Onsager's lower bound for Pm¹⁸⁺

Pm¹⁸⁺ (technetium-like promethium) has 43 electrons and a fixed nucleus, with H = Σᵢ(−½∇ᵢ² − 61/rᵢ) + W (continuum, nonrelativistic, atomic units), where W sums 1/rᵢⱼ over 903 pairs. Bound its lowest energy E by replacing W with a one-electron potential.

Bounds are rounded outwards (lower ones down, upper ones up). Gaps and percentages come from the printed numbers.

The Hartree–Fock determinant [Kr] 4d⁷ ⁴F gives E ≤ −9537. Its repulsion, 2826, is a spherical Hartree energy of 3029 less X = 203 for exchange and self-interaction. Dropping W leaves hydrogenic shells with 2, 8, 18 and 15 electrons, so E ≥ −61²(2/2 + 8/8 + 18/18 + 15/32) ≥ −12908.

Smear each electron into a unit cloud ∝ exp(−|x − xᵢ|²/s²). By Newton's theorem two clouds repel by at most 1/rᵢⱼ, and the 43 clouds minus any screening charge σ have positive Coulomb energy, a square that we drop. If σ is a sum of Gaussians with charges q and radii a,

W ≥ Σᵢu(rᵢ) − D,  u(r) = Σq erf(r/√(a² + s²))/r − 1/(√(2π)s),  D = ΣΣqq′/√(π(a² + a′²)).

The electrons are now independent, so E is at least the sum of the 43 lowest levels of −½∇² − 61/r + u, less D. One Gaussian, with q = 35.6, a = 0.19 and s = 0.062, makes u = 35.6 erf(r/√0.039944)/r − 1/(0.062√(2π)) and D = 35.6²/(0.19√(2π)) ≤ 2661.08. Sturm counts bound the levels from below, per electron: 1s² −1667.28, 2s² −287.74, 2p⁶ −283.14, 3s² −77.96, 3p⁶ −72.80, 3d¹⁰ −60.76, 4s² −38.46, 4p⁶ −36.42, 4d⁷ −32.26, so E ≥ −7330.46 − 2661.08 ≥ −9992.

Mean radii run from 0.025 to 0.62, so let each electron take, at each r, the allowed s that makes u largest. Each row refits the parameters (the first four rows start from the later ones), and its gap is measured from −9537.

Gaussians in σ | total charge | allowed widths | E ≥ | gap | gap/X | seconds
1 | 35.6 | 0.062 | −9992 | 455 | 2.24 | 0.5
4 | 43.05 | 0.054 | −9886 | 349 | 1.72 | 0.4
4 | 43.1 | 0.033, 0.098 | −9784 | 247 | 1.22 | 0.5
4 | 42.93 | 0.028, 0.064, 0.16 | −9755 | 218 | 1.07 | 0.5
1 | 35.1 | all | −9896 | 359 | 1.77 | 0.3
2 | 40.9 | all | −9748 | 211 | 1.04 | 0.3
3 | 42.6 | all | −9730 | 193 | 0.951 | 0.9
4 | 42.8 | all | −9728 | 191 | 0.941 | 1

Of the first row's gap, more Gaussians alone remove 23%, free widths alone 21%, and both 58%.

With the single width 0.054, (q, a) = (0.95, 0.06), (5.5, 0.074), (17.3, 0.18), (19.3, 0.5) gives D ≤ 2827.94 and, per electron, the lower bounds 1s² −1643.05, 2s² −278.77, 2p⁶ −270.79, 3s² −76.08, 3p⁶ −71.01, 3d¹⁰ −59.63, 4s² −31.34, 4p⁶ −29.27, 4d⁷ −25.17, so E ≥ −7057.39 − 2827.94 ≥ −9886.

The last row's (q, a) = (1.7, 0.024), (6.1, 0.07), (16.7, 0.19), (18.3, 0.51) gives D ≤ 2947.81 (the unrounded sum of self-energies near 48.0, 212, 586, 262 and cross terms near 158, 167, 68.8, 568, 245, 634). At a few radii, with one term for each Gaussian and the smeared electron's self-energy last, adding the terms as rounded:

r | best s | u(r) | screened charge 61 − ru
0.01 | 0.016 | 64 + 95 + 99 + 40 − 25 = 273 | 58.3
0.02 | 0.018 | 56 + 93 + 98 + 40 − 22 = 265 | 55.7
0.05 | 0.028 | 32.1 + 79.5 + 95.9 + 40.3 − 14.2 = 233.6 | 49.3
0.1 | 0.043 | 16.9 + 55.8 + 88.9 + 39.8 − 9.3 = 192.1 | 41.8
0.2 | 0.071 | 8.5 + 30.4 + 69.9 + 38.2 − 5.6 = 141.4 | 32.7
0.5 | 0.17 | 3.40 + 12.20 + 33.21 + 29.70 − 2.35 = 76.16 | 22.9
1 | 0.37 | 1.70 + 6.10 + 16.69 + 17.85 − 1.08 = 41.26 | 19.7

Its lowest levels, beside those of the bare nucleus:

subshell | electrons | −61²/2n² | level ≥ | running sum
1s | 2 | −1861 | −1600.96 | −3201.92
2s | 2 | −465 | −270.30 | −3742.52
2p | 6 | −465 | −258.59 | −5294.06
3s | 2 | −207 | −73.35 | −5440.76
3p | 6 | −207 | −68.04 | −5849.00
3d | 10 | −207 | −57.93 | −6428.30
4s | 2 | −116 | −27.14 | −6482.58
4p | 6 | −116 | −24.97 | −6632.40
4d | 7 | −116 | −21.04 | −6779.68

So E ≥ −6779.68 − 2947.81 ≥ −9728, and the gap of 191 is 2.0% of the upper bound's size and 6.8% of the repulsion. Deleting each Gaussian in turn, without refitting, costs 47, 264, 713 and 283.

Evaluating each step in the determinant splits the gap (uncertified):

source | first row | last row
smearing | 200.1 | 83.5
square: clouds about their spherical mean | 147.0 | 104.8
square: that mean minus σ | 95.7 | 0.4
the rest: orbital relaxation, mesh and rounding | 12.2 | 2.3

The hole energy, u minus the potential of σ, stands in for exchange. Per electron:

orbital | ⟨r⟩ | s there | exchange | hole energy | ratio
1s | 0.025 | 0.020 | −21.2 | −32.3 | 1.5
2s | 0.11 | 0.046 | −8.51 | −14.8 | 1.7
2p | 0.090 | 0.040 | −8.42 | −16.5 | 2.0
3s | 0.27 | 0.091 | −4.06 | −7.36 | 1.8
3p | 0.26 | 0.088 | −3.91 | −7.70 | 2.0
3d | 0.24 | 0.082 | −3.69 | −8.05 | 2.2
4s | 0.60 | 0.20 | −1.86 | −3.52 | 1.9
4p | 0.60 | 0.20 | −1.69 | −3.51 | 2.1
4d | 0.62 | 0.21 | −1.49 | −3.40 | 2.3

Summed over the determinant's electrons, hole energies overshoot exchange by 22, 61, 73 and 28 in shells n = 1, 2, 3 and 4. The gap is 9.6 times the 4d orbital's binding energy, 19.9, far too coarse for ionization energies.